A ground-state bootstrap for the cluster chain in a field

Each site n ∈ ℤ has a spin ½, with Pauli matrices Xₙ, Yₙ, Zₙ, and

H = Σₙ [−XₙZₙ₊₁Xₙ₊₂ − Zₙ].

Without a trial state, bound ⟨XₙZₙ₊₁Xₙ₊₂⟩ and the energy per site, e, in every translation-invariant ground state.

Bounds are rounded outwards (lower ones down, upper ones up). Widths and percentages come from the printed bounds.

A ground state is stationary and no local operator A can lower its energy, so ⟨[H, A]⟩ = 0 and ⟨A†[H, A]⟩ ≥ 0. Here

[H, Xₙ] = 2i(−Yₙ − Xₙ₋₁YₙXₙ₊₁),
[H, Yₙ] = 2i(Xₙ − Xₙ₋₂Zₙ₋₁Zₙ + Xₙ₋₁XₙXₙ₊₁ − ZₙZₙ₊₁Xₙ₊₂),
[H, Zₙ] = 2i(Xₙ₋₂Zₙ₋₁Yₙ + YₙZₙ₊₁Xₙ₊₂).

A semidefinite program over locally translation-invariant density matrices on four spins gives only ⟨XₙZₙ₊₁Xₙ₊₂⟩ ≥ −1. Each line adds one equation, or the real part of one inequality, rescaled and with its strings translated to the origin. It was picked for its gain and brevity, from up to 12 violated ones tried at that step. Its value at the previous optimum and the program's new bound follow. Any last steps that gained almost nothing are left out.
- A = X₁ + iY₁: ⟨Z₁ − X₁X₃ + 2X₁Z₂X₃⟩ ≥ 1 (was −2.00), and now ⟨XₙZₙ₊₁Xₙ₊₂⟩ ≥ −0.001.

Starting afresh from e ≤ 1.415:
- A = X₁Y₂ + Y₁X₂ + 2iY₁Y₂: ⟨4Z₁ − 2Z₁Z₂ + 3X₁Z₂X₃ − X₁Z₂X₃Z₄ − Z₁X₂Z₃X₄⟩ ≥ 2 (was −6.95), and now e ≤ 0.248.
- A = X₁ + iY₁ + iY₁Z₂: ⟨Z₁ + 2Z₁Z₂ + 7X₁Z₂X₃ + 2X₁Z₂X₃Z₄⟩ ≥ 2 (was −5.23), and now e ≤ −0.191.
- A = 2X₁X₂ + iY₁X₂ − 2Y₁Y₂: ⟨17Z₁ − 4Z₁Z₂ − 2X₁X₃ + 9X₁Z₂X₃ − 2X₁Z₂X₃Z₄⟩ ≥ 4 (was 2.07), and now e ≤ −0.274.
No short condition was found that clearly improves ⟨XₙZₙ₊₁Xₙ₊₂⟩ ≤ 1.

The state may be averaged over complex conjugation and over the Pauli strings that commute with H, which settles many equations. With the remaining ones that fit the window (for single strings A within it), and the inequalities of all A on k adjacent spins, the bounds are as follows. Widths are those of e, relative to the estimate |e| ≈ 1.27323 from the trial state below.

spins | k | equations | ⟨XₙZₙ₊₁Xₙ₊₂⟩ | e | width / |e| | time
3 | 1 | 0 | −0.001 to 1 | −1.415 to 0.001 | 111% | 0.04 s
4 | 2 | 0 | −0.001 to 1 | −1.415 to −0.333 | 85% | 0.07 s
5 | 3 | 6 | 0.220 to 0.911 | −1.334 to −0.986 | 27% | 0.3 s
6 | 4 | 30 | 0.244 to 0.911 | −1.334 to −1.129 | 16% | 4 s

A matrix-product state of bond dimension 32 has ⟨XₙZₙ₊₁Xₙ₊₂⟩ = 0.6366 and proves e ≤ −1.27323. On six spins:

conditions | ⟨XₙZₙ₊₁Xₙ₊₂⟩
equations only | −0.911 to 0.911
equations, k = 1 | −0.001 to 0.911
equations, k = 2 | 0.133 to 0.911
equations, k = 3 | 0.220 to 0.911
equations, k = 4 | 0.244 to 0.911
e ≤ −1.27323 only | 0.397 to 0.877
equations, k = 4, e ≤ −1.27323 | 0.505 to 0.765

The interval from commutators, of width 0.667, is 1.4 times wider than the one from the trial energy, of width 0.480. On six spins positivity alone gives e ≥ −1.334, and commutators add nothing to these digits. Without a trial state, the best bounds are 0.244 ≤ ⟨XₙZₙ₊₁Xₙ₊₂⟩ ≤ 0.911 and −1.334 ≤ e ≤ −1.129. They come from the first table's row for six spins. The programs' certificates are not printed.